The low levels of He₂H₃⁶⁺ as a piece of the square lattice

Nuclei 1–5, of charges 1, 2, 1, 2, 1, are fixed in the xy plane at (0,0), (0,1), (1,1), (2,1) and (2,2), in units of 1.2. An electron in ℝ³, at distances r₁, …, r₅ from them, has H = −½Δ − 1/r₁ − 2/r₂ − 1/r₃ − 2/r₄ − 1/r₅ in atomic units. Which levels lie below −2.645, and in what order?

Bounds are rounded outwards (lower ones down, upper ones up). Gaps come from the printed bounds.

The point group C₂h makes the sites within {1,5} and {2,4} equivalent. Its 4 symmetry sectors are named here by a function that belongs to each, about the centroid, (s) being the invariant one. The second level of (s) is called 2(s). One s orbital on each of the 5 sites spans 3×(s) and 2×(x), and the 15 p orbitals span 4×(s), 6×(x), 3×(z) and 2×(xz).

The table gives the distances Rᵢⱼ and, from their unrounded values, the potential of the other charges Zⱼ and ⟨H⟩ (rounded up) in each nucleus's own 1s orbital.
site | to 1 | to 2 | to 3 | to 4 | to 5 | Σ Zⱼ/Rᵢⱼ | 1s energy
1 | 0 | 1.2 | 1.70 | 2.68 | 3.39 | 3.30 | −3.39
2 | 1.2 | 0 | 1.2 | 2.4 | 2.68 | 2.87 | −4.82
3 | 1.70 | 1.2 | 0 | 1.2 | 1.70 | 4.51 | −4.23

By Birman–Schwinger, the levels below −(2.3)²/2 are as many as the eigenvalues above 2.3 of Σ ZᵢPᵢₙ/n, where Zᵢ is site i's charge and Pᵢₙ projects on its shell n of Sturmians (hydrogen orbitals with exponent 2.3) in the inner product of −½Δ + 2.645. Past shell N, replacing 1/n by 0 can only lower that count, and by 1/(N+1) only raise it. The larger count is finite once 7/(N+1) < 2.3, from N = 3 on. Interval arithmetic gives these numbers of levels in each sector, and of states in all:
N | (s) | (x) | (z) | others | states | time
2 | ≥1 | ≥1 | ≥0 | ≥0 | ≥2 | 20 ms
3 | 1–4 | 1–3 | 0–1 | 0–1 | 2–9 | 40 ms
4 | 1–3 | 2 | 1 | 0 | 4–6 | 50 ms
6 | 3 | 2 | 1 | 0 | 6 | 90 ms
So exactly 6 states, not counting spin, lie below −2.645.

Moving the exponent from 2.3 until a count changes encloses each level E.
level | N=4 (0.2 s) | N=8 (0.6 s) | N=12 (4.0 s) | functions | last gap/(−E)
1(s) | [−5.46, −4.77] | [−5.234, −5.152] | [−5.213, −5.184] | 910 | 0.6%
2(s) | [−3.70, −2.42] | [−3.38, −3.26] | [−3.348, −3.315] | 910 | 1%
3(s) | [−3.22, −2.14] | [−2.93, −2.81] | [−2.904, −2.874] | 910 | 1%
1(x) | [−5.19, −3.97] | [−4.84, −4.69] | [−4.798, −4.751] | 910 | 1%
2(x) | [−3.45, −2.89] | [−3.273, −3.227] | [−3.263, −3.250] | 910 | 0.4%
1(z) | [−3.00, −2.72] | [−2.948, −2.937] | [−2.9461, −2.9443] | 718 | 0.06%
Of 11 pairs of levels in different sectors, these columns order 5, 10 and 11. N = 12 proves 1(s) < 1(x) < 2(s) < 2(x) < 1(z) < 3(s).

The first excitation, to 1(x), costs between 0.386 and 0.462.

With all lengths times 2, N = 12 gives 1(s) in [−3.53, −3.37], 1(x) in [−3.52, −3.35], 2(s) in [−2.62, −2.58], 2(x) in [−2.201, −2.167], 1(z) in [−1.9357, −1.9302] and 3(s) in [−2.149, −2.111]. So on the way 1(z) crosses 3(s).